The lowest band of a two-dimensional electron in a stepped magnetic field

H = −∂²/∂x² + (−i∂/∂y − A(x))² + V(x) acts in the continuum plane. The field B = A′ is 1 for x < 0, 0 for 0 < x < 2, 0.5 for 2 < x < 2.5 and 1 for x > 2.5, and A(0) = 0. V is 0.5 for 0 < x < 2, and otherwise 0. Enclose E, the bottom of the spectrum.

Bounds are rounded outwards (lower ones down, upper ones up), and the least values of G and the parabolas' minima are rounded down. Gaps come from the printed numbers.

Here A = x, 0, ½x − 1 and x − 2.25 in turn. For ψ = e^(iky)f(x), the potential for f is (A − k)² + V, with lowest level E(k). The commutator of the two velocities gives H ≥ B + V ≥ 0.5. Keeping some kinetic energy, H ≥ −0.36∂²/∂x² + 0.8B + V, a potential with steps 0.8, 0.5, 0.4 and 0.8 whose spectrum starts above 0.634.

From above, take f = 8 + 2x − x² on −2 < x < 4, and 0 elsewhere.
x | ∫f² | ∫f′² | ∫Af² | ∫A²f²
−2 to 0 | 272/5 | 104/3 | −464/15 | 2816/105
0 to 2 | 752/5 | 8/3 | 0 | 0
2 to 2.5 | 4411/160 | 19/6 | 12493/3840 | 28267/53760
2.5 to 4 | 4293/160 | 63/2 | 567/32 | 254097/17920
The best k is ⟨A⟩ ≈ −0.0384, with energy 0.2778 + 0.1602 − 0.0015 + 0.2901 (the last from V), so E ≤ 0.727.

At k = 0.1, for any continuous F, expanding ∫(f′ + Ff)² ≥ 0 bounds E(k) by the least of G = F′ − F² + (A − 0.1)² + V.
x | F | G | least
below −0.5 | −0.31 + 0.9x | 0.8139 + 0.358x + 0.19x² | 0.645
−0.5 to −0.25 | −0.32 + 0.88x | 0.7876 + 0.3632x + 0.2256x² | 0.662
−0.25 to 0 | −0.34 + 0.8x | 0.6944 + 0.344x + 0.36x² | 0.630
0 to 0.25 | −0.34 + 0.24x | 0.6344 + 0.1632x − 0.0576x² | 0.634
0.25 to 0.5 | −0.33 + 0.2x | 0.6011 + 0.132x − 0.04x² | 0.631
0.5 to 0.75 | −0.33 + 0.2x | 0.6011 + 0.132x − 0.04x² | 0.657
0.75 to 1 | −0.3 + 0.16x | 0.58 + 0.096x − 0.0256x² | 0.637
1 to 1.25 | −0.3 + 0.16x | 0.58 + 0.096x − 0.0256x² | 0.650
1.25 to 1.5 | −0.3 + 0.16x | 0.58 + 0.096x − 0.0256x² | 0.660
1.5 to 1.75 | −0.3 + 0.16x | 0.58 + 0.096x − 0.0256x² | 0.666
1.75 to 2 | −0.3 + 0.16x | 0.58 + 0.096x − 0.0256x² | 0.669
2 to 2.25 | −1.34 + 0.68x | 0.0944 + 0.7224x − 0.2124x² | 0.644
2.25 to 2.5 | −1.52 + 0.76x | −0.3404 + 1.2104x − 0.3276x² | 0.638
2.5 to 2.75 | −1.72 + 0.84x | 3.4041 − 1.8104x + 0.2944x² | 0.651
2.75 to 3 | −1.83 + 0.88x | 3.0536 − 1.4792x + 0.2256x² | 0.646
above 3 | −1.89 + 0.9x | 2.8504 − 1.298x + 0.19x² | 0.633
So E(0.1) ≥ 0.630, against an uncertified estimate of 0.665. That is weaker than the commutator bound.

Outside −2.5 ≤ k ≤ 2.75, |A − k| ≥ 2.5 for 0 ≤ x ≤ 2.5. Any zero of A − k then has 2.5 magnetic lengths of uniform field on each side. Cut out with Neumann ends, that oscillator starts above 0.98|B|, and the potential is higher everywhere else, so E(k) ≥ 0.98. In between, E(k) − k² is a minimum of functions linear in k, so it's concave and lies above its chords. Fine step potentials bound E(k) at each node:
k | E(k) ≥ | parabola below E back to the last node (rounded) | its minimum
−2.5 | 0.999 | – | –
−1.8 | 0.996 | k² + 4.295714k + 5.488286 | 0.874 at −2.15
−1.2 | 0.967 | k² + 2.9517k + 3.0690 | 0.890 at −1.48
−0.5 | 0.789 | k² + 1.4457k + 1.2619 | 0.739 at −0.72
−0.1 | 0.675 | k² + 0.3150k + 0.6965 | 0.671 at −0.16
0 | 0.665 | k² + 0.6650 | 0.665 at 0
0.08 | 0.664 | k² − 0.0925k + 0.6650 | 0.662 at 0.046
0.2 | 0.673 | k² − 0.2050k + 0.6740 | 0.663 at 0.10
0.5 | 0.743 | k² − 0.4667k + 0.7263 | 0.671 at 0.23
1.3 | 0.954 | k² − 1.5363k + 1.2611 | 0.671 at 0.77
2 | 0.996 | k² − 3.2400k + 3.4760 | 0.851 at 1.62
2.75 | 0.999 | k² − 4.7460k + 6.4880 | 0.856 at 2.37
The weakest stretch, 0 to 0.08, gives E ≥ 0.662.

Finite elements at k = 0.058 give E ≤ 0.663828. Adding nodes where the bound is weakest, with each E(k) bounded to five places:
nodes | weakest k | lower | gap/max abs(B) | seconds
2 | 0.13 | −5.9 | 6.6 | 0.9
4 | −1.18 | −0.8 | 1.5 | 1
7 | 2.01 | 0.45 | 0.21 | 2
11 | 0.08 | 0.6588 | 0.0050 | 4
16 | 0.06 | 0.663783 | 4.5e-5 | 6
With 16 nodes, the parabolas stay above the unrounded upper bound outside [0.05, 0.08], so any minimizing k lies there.

At k = 0.058, ⟨x⟩ ≈ 1.31, ⟨(A − k)²⟩ ≈ 0.152 and E″ ≈ 0.94, and the regions hold 0.1363, 0.5672, 0.1439 and 0.1526 of the state (uncertified). The band dips at least 0.336 below the bulk Landau level 1.